Temple and Schur bounds for Fe₃ as a triangle

All 3 sites are Fe³⁺ (s = 5/2). H = Σ J Sᵢ·Sⱼ over 3 bonds (model values, cm⁻¹):
J = 45 on 1–3
J = 10 on 2–3
J = 9 on 1–2
Bound E(S), the lowest energy of total spin S, and find the ground state's spin.

Bounds are rounded outwards (lower ones down, upper ones up), and the squared elements w and the terms of Schur's sum are rounded up. Errors and differences come from the printed numbers.

With S(…) summing spins, H is H₀ = 45 S₁·S₃ + 9 S(1,3)·S₂ plus V = S₂·S₃. If S(1,3) has spin a, H₀ has Kambe's levels ε = 18 a(a+1) + 4.5 S(S+1) − 433.125. Also S₂·S₃ ≥ −(5/2)×(5/2 + 1) = −8.75.

By Weyl, a sector's nth level is at least its nth ε − 8.75; ρ is this bound for n = 2. Its first Kambe state has ⟨H⟩ = η ≥ E, where each bond of V adds J × projection factors × the dot product of the groups it joins. V's squared elements w to other states follow from 6j symbols, and only nonzero ones are listed. Temple gives E ≥ η − Σw/(ρ − η) if η < ρ. The Schur complement gives E ≥ L if L < ρ and Σ w/(ε − 8.75 − L) ≤ η − L.

S = 5/2, 6 multiplets: a = 0 at ε = −393.75, 1 at −357.75, 2 at −285.75, 3 at −177.75, …
  η = −393.75 + 0 = −393.75, and ρ = −366.5.
  To a = 1 at −357.75: w < 25.53
  Temple: E ≥ −393.75 − 25.53/27.25 ≥ −394.687.
  Schur: L = −394.657 works, as 25.53/28.157 ≤ 0.9068 ≤ 0.907.

S = 3/2, 4 multiplets: a = 1 at ε = −380.25, 2 at −308.25, 3 at −200.25, 4 at −56.25.
  η = −380.25 + 1×(1/2)×(−7/2) = −382, and ρ = −317.
  To a = 2 at −308.25: w = 42/5 = 8.4
  Temple: E ≥ −382 − 8.4/65 ≥ −382.130.
  Schur: L = −382.129 works, as 8.4/65.129 ≤ 0.129 ≤ 0.129.

Diagonalization certifies −394.45796 ≤ E(5/2) ≤ −394.45795. Errors from that upper end, relative to η − E ≈ −393.75 + 394.45795 = 0.70795, with Schur and Ritz keeping the lowest Kambe states exactly:
  Weyl: ≥ −402.5 (1136%)
  Temple: ≥ −394.687 (32%)
  1 state: ≥ −394.657 (28%), ≤ −393.75 (100%)
  2 states: ≥ −394.45818 (0.032%), ≤ −394.4548 (0.44%)
  3 states: ≥ −394.45796 (<0.01%), ≤ −394.45795 (<0.01%)

For other spins Weyl gives E(7/2) ≥ −335 from a = 1, E(1/2) ≥ −330.5 from a = 2, E(9/2) ≥ −222.5 from a = 2, and no less for the rest. So S = 5/2 is lowest, by between −382.129 + 394.45795 = 12.32895 and −382 + 394.45796 = 12.45796 cm⁻¹.